Stark shift of 3-acetylpyridine at 100 kV/cm

Treat 3-acetylpyridine (SMILES CC(=O)c1cccnc1), with the dihedral O–C–C–C(also bonded to H and N) near 180°, as a rigid rotor with principal axes a, b and c, ignoring nuclear spin and any torsion or inversion (whose tunnelling can average away a component of a real dipole). Its calculated dipole (B3LYP/def2-SVPD) is 0.82 D along the a axis and 0.52 D along the b axis. With no angular momentum about the field, a state is a function of the field's direction n = (x, y, z) in the frame (a, b, c). In GHz, with its rounded rotational constants, a coupling of 0.5034 per D·kV/cm and L = −i n×∇ on the unit sphere,

H = 3.75 L_x² + 1.23 L_y² + 0.929 L_z² − 41.3x − 26.2y.

Bound its lowest eigenvalue E, and how well 100 kV/cm orients the dipole. All claims are about this model, not about experiment.

Bounds, including derived ones and any figure marked "at least", are rounded outwards (lower ones down, upper ones up), and the field term's minimum is rounded down. Gaps and percentages come from the printed bounds.

The field term alone gives E ≥ −48.9095. To use the kinetic energy, take Barta's bound E ≥ min Hψ/ψ with ψ = exp(k·n). The linear part of this local energy is (2.159k_x − 41.3)x + (4.679k_y − 26.2)y, when k_z = 0, and the rest is −3.75(n×k)_x² − 1.23(n×k)_y² − 0.929(n×k)_z². Cancelling the linear part, with k ≈ (19.1, 5.6, 0), proves E ≥ −568, worse than before. The better choice k = (3.2, 1.6, 0) has

Hψ/ψ ≈ −34.391x − 18.714y − 2.378x² + 9.513xy − 9.513y² − 22.195z².

Add 22.2(x² + y² + z² − 1), which is zero, and complete the squares:

19.82(x + 0.24y − 0.8675)² + 11.55(y − 0.453)² + 0.0048z² − 39.487.

Done in exact fractions, this gives E ≥ −39.49.

From above, k = (3.8, 1.95, 0) has |⟨n⟩| = coth 2|k| − 1/(2|k|) = 0.8829349, with |k| = 4.271124, and energy (0.8829349/4.271124)(1.0795·3.8² + 2.3395·1.95² − 41.3·3.8 − 26.2·1.95). Hence E ≤ −37.942.

For a convergent ladder, keep the spherical harmonics up to J, and within the rest replace the field term by its minimum, about −48.9095. That lowers H and leaves only shell J + 1 coupled; higher shells lie above 0.929(J + 2)(J + 3) − 48.9095. At J = 0 the coupled levels solve E = −41.3²/[3(−46.75 − E)] − 26.2²/[3(−44.23 − E)], the rest of shell 1 lies at −43.93, and the bound is the least of all these.

J | lower | Ritz (upper) | gap/|E| | time
0 | −60 | 0 | 158% | 6 ms
1 | −56 | −26 | 79% | 5 ms
2 | −50 | −34 | 42% | 8 ms
3 | −42.3 | −37.2 | 13% | 6 ms
4 | −38.42 | −37.89 | 1.4% | 10 ms
5 | −38.047 | −38.009 | 0.10% | 10 ms
6 | −38.0255 | −38.0231 | 0.0063% | 20 ms
7 | −38.02432 | −38.02420 | 0.00032% | 20 ms
8 | −38.024267 | −38.024261 | 1.6×10⁻⁵% | 20 ms
9 | −38.024265 | −38.024264 | 2.6×10⁻⁶% | 30 ms

So the exponentials miss E by 3.9% from below and 0.22% from above, and the ladder passes them at J = 4 and J = 5. Second-order perturbation theory, −(41.3²/2.159 + 26.2²/4.679)/3 = −312, is too low by at least 270. Harmonic libration about the field, with quanta 9.533 and 13.82, gives half their sum less 48.9095, or −37.23, too high by at least 0.79. Taken alone, the dipole along a gives [−32.415, −32.414] and the dipole along b gives [−16.602, −16.601]; their sum is too low by at least 10.

E is concave in the field, and its slope against the relative field is −√(41.3² + 26.2²)⟨cos⟩, for the angle between dipole and field. At 99 and 101 kV/cm it is at least −37.59382 and −38.45502, against at most −38.02426 midway. So (−37.59382 + 38.02426)/0.01 ≤ √(41.3² + 26.2²)⟨cos⟩ ≤ (−38.02426 + 38.45502)/0.01, and for 3-acetylpyridine ⟨cos⟩ lies in [0.88007, 0.88074]. The last Ritz state has ⟨n⟩ = (0.783, 0.41, 0), uncertified, for a dipole along (0.844, 0.536, 0). The next eigenvalue of this H, 2.159 above E without a field, lies in [−27.30313, −27.30311] by the last row's matrices, which is 10.7211 to 10.7212 above it.

Gaps and ratios use the printed bounds unless stated. Intermediate decimals and uncertified values are each rounded from full precision. The comparisons with E use the table's best bounds, which are tighter than the worked exponentials'.